An entropy bound for a polygonal well

(a) A particle in the plane has H = −∇² + N² (ħ²/2m = 1), where N = max[−3x − 3y, 2x − 3y, 2x + y, 2y − x, y − 3x]. Enclose its lowest energy E₀.
(b) As in (a), with N = max[4x + y, 2y − x, y − 3x, −3x − 3y, 2x − 3y].
(c) As in (a), with N = max[6x + y, 2y − x, y − 3x, −3x − 3y, 2x − 3y].

Bounds are rounded outwards (lower ones down, upper ones up). Percentage gaps come from the rounded numbers as printed.

(a) Cut the polygon N ≤ 1 into triangles from the origin. The polygon's sides are
  −3x − 3y = 1 from (−1/3, 0) to (0, −1/3): area 1/18, |∇N|² = 18
  2x − 3y = 1 from (0, −1/3) to (1/2, 0): area 1/12, |∇N|² = 13
  2x + y = 1 from (1/2, 0) to (1/5, 3/5): area 3/20, |∇N|² = 5
  2y − x = 1 from (1/5, 3/5) to (−1/5, 2/5): area 1/10, |∇N|² = 5
  y − 3x = 1 from (−1/5, 2/5) to (−1/3, 0): area 1/15, |∇N|² = 10
So its area is A = 1/18 + 1/12 + 3/20 + 1/10 + 1/15 = 41/90, and |∇N|² has the mean μ = (1 + 13/12 + 3/4 + 1/2 + 2/3)/(41/90) = 360/41.

The logarithmic Sobolev inequality and Gibbs's principle give βE₀ ≥ 2 + ln(πβ/Z) for every β > 0, where Z = ∫exp(−βN²) = A/β. The best β makes the right side 2. The logarithmic Sobolev bound is E₀ ≥ 2√(π/A) = 2√(90π/41) = 6√410·√π/41 > 5.25.

The state exp(−aN²/2) has the energy μa + 1/a. The best width of the trial state gives E₀ ≤ 2√μ = 2√(360/41) = 12√410/41 < 5.93.

So 5.25 ≤ E₀ ≤ 5.93, a gap of 11% of the upper bound. A grid gives about 5.36 (uncertified).

(b) The polygon's sides are
  4x + y = 1 from (2/7, −1/7) to (1/9, 5/9): area 11/126, |∇N|² = 17
  2y − x = 1 from (1/9, 5/9) to (−1/5, 2/5): area 7/90, |∇N|² = 5
  y − 3x = 1 from (−1/5, 2/5) to (−1/3, 0): area 1/15, |∇N|² = 10
  −3x − 3y = 1 from (−1/3, 0) to (0, −1/3): area 1/18, |∇N|² = 18
  2x − 3y = 1 from (0, −1/3) to (2/7, −1/7): area 1/21, |∇N|² = 13
So its area is A = 11/126 + 7/90 + 1/15 + 1/18 + 1/21 = 211/630, and |∇N|² has the mean μ = (187/126 + 7/18 + 2/3 + 1 + 13/21)/(211/630) = 2620/211.

The logarithmic Sobolev bound is E₀ ≥ 2√(π/A) = 2√(630π/211) = 6√14770·√π/211 > 6.12.

The best width of the trial state gives E₀ ≤ 2√μ = 2√(2620/211) = 4√138205/211 < 7.05.

So 6.12 ≤ E₀ ≤ 7.05, a gap of 13% of the upper bound. A grid gives about 6.35 (uncertified).

(c) The polygon's sides are
  6x + y = 1 from (1/5, −1/5) to (1/13, 7/13): area 4/65, |∇N|² = 37
  2y − x = 1 from (1/13, 7/13) to (−1/5, 2/5): area 9/130, |∇N|² = 5
  y − 3x = 1 from (−1/5, 2/5) to (−1/3, 0): area 1/15, |∇N|² = 10
  −3x − 3y = 1 from (−1/3, 0) to (0, −1/3): area 1/18, |∇N|² = 18
  2x − 3y = 1 from (0, −1/3) to (1/5, −1/5): area 1/30, |∇N|² = 13
So its area is A = 4/65 + 9/130 + 1/15 + 1/18 + 1/30 = 67/234, and |∇N|² has the mean μ = (148/65 + 9/26 + 2/3 + 1 + 13/30)/(67/234) = 5526/335.

The logarithmic Sobolev bound is E₀ ≥ 2√(π/A) = 2√(234π/67) = 6√1742·√π/67 > 6.62.

The best width of the trial state gives E₀ ≤ 2√μ = 2√(5526/335) = 6√205690/335 < 8.13.

So 6.62 ≤ E₀ ≤ 8.13, a gap of 19% of the upper bound. A grid gives about 7.05 (uncertified).